Hydrogen in a spherical cavity with a harmonic potential: hypervirial bounds

In atomic units, H = −½∇² − 1/r + 0.00125r² acts in the 3D continuum region r < 5, with ψ = 0 at r = 5. Use moments of the density to locate E, the lowest level with ℓ = 1, and its force on the wall at r = R = 5, meaning −∂E/∂R at fixed potential. Levels are counted within that sector.

Bounds, including intermediate ones, are rounded outwards (lower ones down, upper ones up), and the e at which the search starts is rounded down. Gaps come from the printed numbers.

With r = 5x and e = 50E, u = r × (radial function) obeys −u″ + Qu = eu, where Q = 2/x² − 10/x + (25/16)x². Let ∫u² dx = 1 and w = u′(1)². For g(0) = 0, the commutator with g∂ + ∂g gives ⟨Dg⟩ = g(1)w, where Dg = ½g‴ + 2(e − Q)g′ − Q′g. So
  g = x: w = 2e + 10⟨1/x⟩ − (25/4)⟨x²⟩
  g = x²: w = 4e⟨x⟩ − 4⟨1/x⟩ + 30 − (75/8)⟨x³⟩
  g = x³: w = 6e⟨x²⟩ − 5 + 50⟨x⟩ − (25/2)⟨x⁴⟩
  g = x⁴: w = 8e⟨x³⟩ + 70⟨x²⟩ − (125/8)⟨x⁵⟩
  g = x⁵: w = 10e⟨x⁴⟩ + 14⟨x²⟩ + 90⟨x³⟩ − (75/4)⟨x⁶⟩
  g = x⁶: w = 12e⟨x⁵⟩ + 40⟨x³⟩ + 110⟨x⁴⟩ − (175/8)⟨x⁷⟩
  g = x⁷: w = 14e⟨x⁶⟩ + 81⟨x⁴⟩ + 130⟨x⁵⟩ − 25⟨x⁸⟩
If Dg > 0 inside and g(1) ≤ 0, the two sides have opposite signs, so no level has that e. Dg is linear in e, so checking two energies excludes all between. The windows below are placed knowing the levels, from local-energy bounds.

The term 0.00125r² is at least 0. Removing the wall at r = 5 lowers every level, to the Coulomb level n = 1 + 1 = 2, so E ≥ −1²/(2·2²) = −0.1250. The search therefore starts at e = −7.

g = x + x² − 16x³ + 30x⁴ − 22x⁵ + 6x⁶ has g(1) = 0 and
  x·Dg = e(2x + 4x² − 96x³ + 240x⁴ − 220x⁵ + 72x⁶) + 6 + 110x − 800x² + (7143/4)x³ − (13995/8)x⁴ + 860x⁵ − (1875/4)x⁶ + (825/2)x⁷ − (525/4)x⁸.
At e = −7 that is 6 + 96x − 828x² + (9831/4)x³ − (27435/8)x⁴ + 2400x⁵ − (3891/4)x⁶ + (825/2)x⁷ − (525/4)x⁸, which stays above 2.3 on 0 < x < 1, coming closest near x = 0.75.
At e = −4 that is 6 + 102x − 816x² + (8679/4)x³ − (21675/8)x⁴ + 1740x⁵ − (3027/4)x⁶ + (825/2)x⁷ − (525/4)x⁸, which stays above 0.1 on 0 < x < 1, coming closest near x = 0.53.
This excludes −7 ≤ e ≤ −4.

g = 2x + 3x² + 62x³ − 330x⁴ + 556x⁵ − 402x⁶ + 109x⁷ has g(1) = 0 and
  x·Dg = e(4x + 12x² + 372x³ − 2640x⁴ + 5560x⁵ − 4824x⁶ + 1526x⁷) + 8 − 220x + 3100x² − (30657/2)x³ + (271455/8)x⁴ − 36166x⁵ + (77305/4)x⁶ − 10425x⁷ + (35175/4)x⁸ − 2725x⁹.
At e = −4 that is 8 − 236x + 3052x² − (33633/2)x³ + (355935/8)x⁴ − 58406x⁵ + (154489/4)x⁶ − 16529x⁷ + (35175/4)x⁸ − 2725x⁹, which stays above 1.1 on 0 < x < 1, coming closest near x = 0.33.
At e = −1 that is 8 − 224x + 3088x² − (31401/2)x³ + (292575/8)x⁴ − 41726x⁵ + (96601/4)x⁶ − 11951x⁷ + (35175/4)x⁸ − 2725x⁹, which stays above 0.073 on 0 < x < 1, coming closest near x = 0.47.
This excludes −4 ≤ e ≤ −1.

g = 2x + 5x² − 277x³ + 1188x⁴ − 1953x⁵ + 1412x⁶ − 377x⁷ has g(1) = 0 and
  x·Dg = e(4x + 20x² − 1662x³ + 9504x⁴ − 19530x⁵ + 16944x⁶ − 5278x⁷) + 1535x − 13850x² + (111611/2)x³ − (954695/8)x⁴ + (256491/2)x⁵ − (135145/2)x⁶ + (146475/4)x⁷ − (61775/2)x⁸ + 9425x⁹.
At e = 10 that is 1575x − 13650x² + (78371/2)x³ − (194375/8)x⁴ − (134109/2)x⁵ + (203735/2)x⁶ − (64645/4)x⁷ − (61775/2)x⁸ + 9425x⁹, which stays above 2.1x on 0 < x < 1, coming closest near x = 0.67.
At e = 17 that is 1603x − 13510x² + (55103/2)x³ + (337849/8)x⁴ − (407529/2)x⁵ + (440951/2)x⁶ − (212429/4)x⁷ − (61775/2)x⁸ + 9425x⁹, which stays above 0.61x on 0 < x < 1, coming closest near x = 0.75.
This excludes 10 ≤ e ≤ 17.

Local-energy bounds show that the lowest level is the only one between e = −1 and 10, with the next Δ ≈ 35.1 higher. For each degree of g, linear programs extend chains of excluded windows inwards from those two values until the steps become small, each aimed part of the way to the known level and checked exactly. On what is left, any g with g(1) = 1 puts w between the extremes of Dg.
degree | new windows | e ≥ | e ≤ | gap/Δ | w ≥ | w ≤ | seconds
4 | 0 | −1 | 10 | 0.31 | 17 | 41 | 0.06
6 | 0 | −1 | 10 | 0.31 | 17 | 41 | 0.09
8 | 13 | 0.64 | 1.15 | 0.015 | 20.9 | 22.0 | 0.3
10 | 24 | 0.845 | 0.895 | 0.0014 | 21.361 | 21.460 | 0.7
12 | 13 | 0.855 | 0.877 | 6.3e-4 | 21.382 | 21.425 | 0.6
14 | 12 | 0.8593 | 0.8637 | 1.3e-4 | 21.3897 | 21.3984 | 0.7
16 | 10 | 0.8601 | 0.8613 | 3.4e-5 | 21.3912 | 21.3935 | 0.8
The best of these give 0.017202 ≤ E ≤ 0.017226, and the force w/(2R³) = w/250 lies between 0.0855648 and 0.0855740.

The eigenfunction has e ≈ 0.86, ⟨1/x⟩ ≈ 2.158, ⟨x⟩ ≈ 0.5277 and ⟨x²⟩ ≈ 0.3062 (uncertified), so the first relation reads w ≈ 1.72 + 21.58 − 1.91 ≈ 21.4.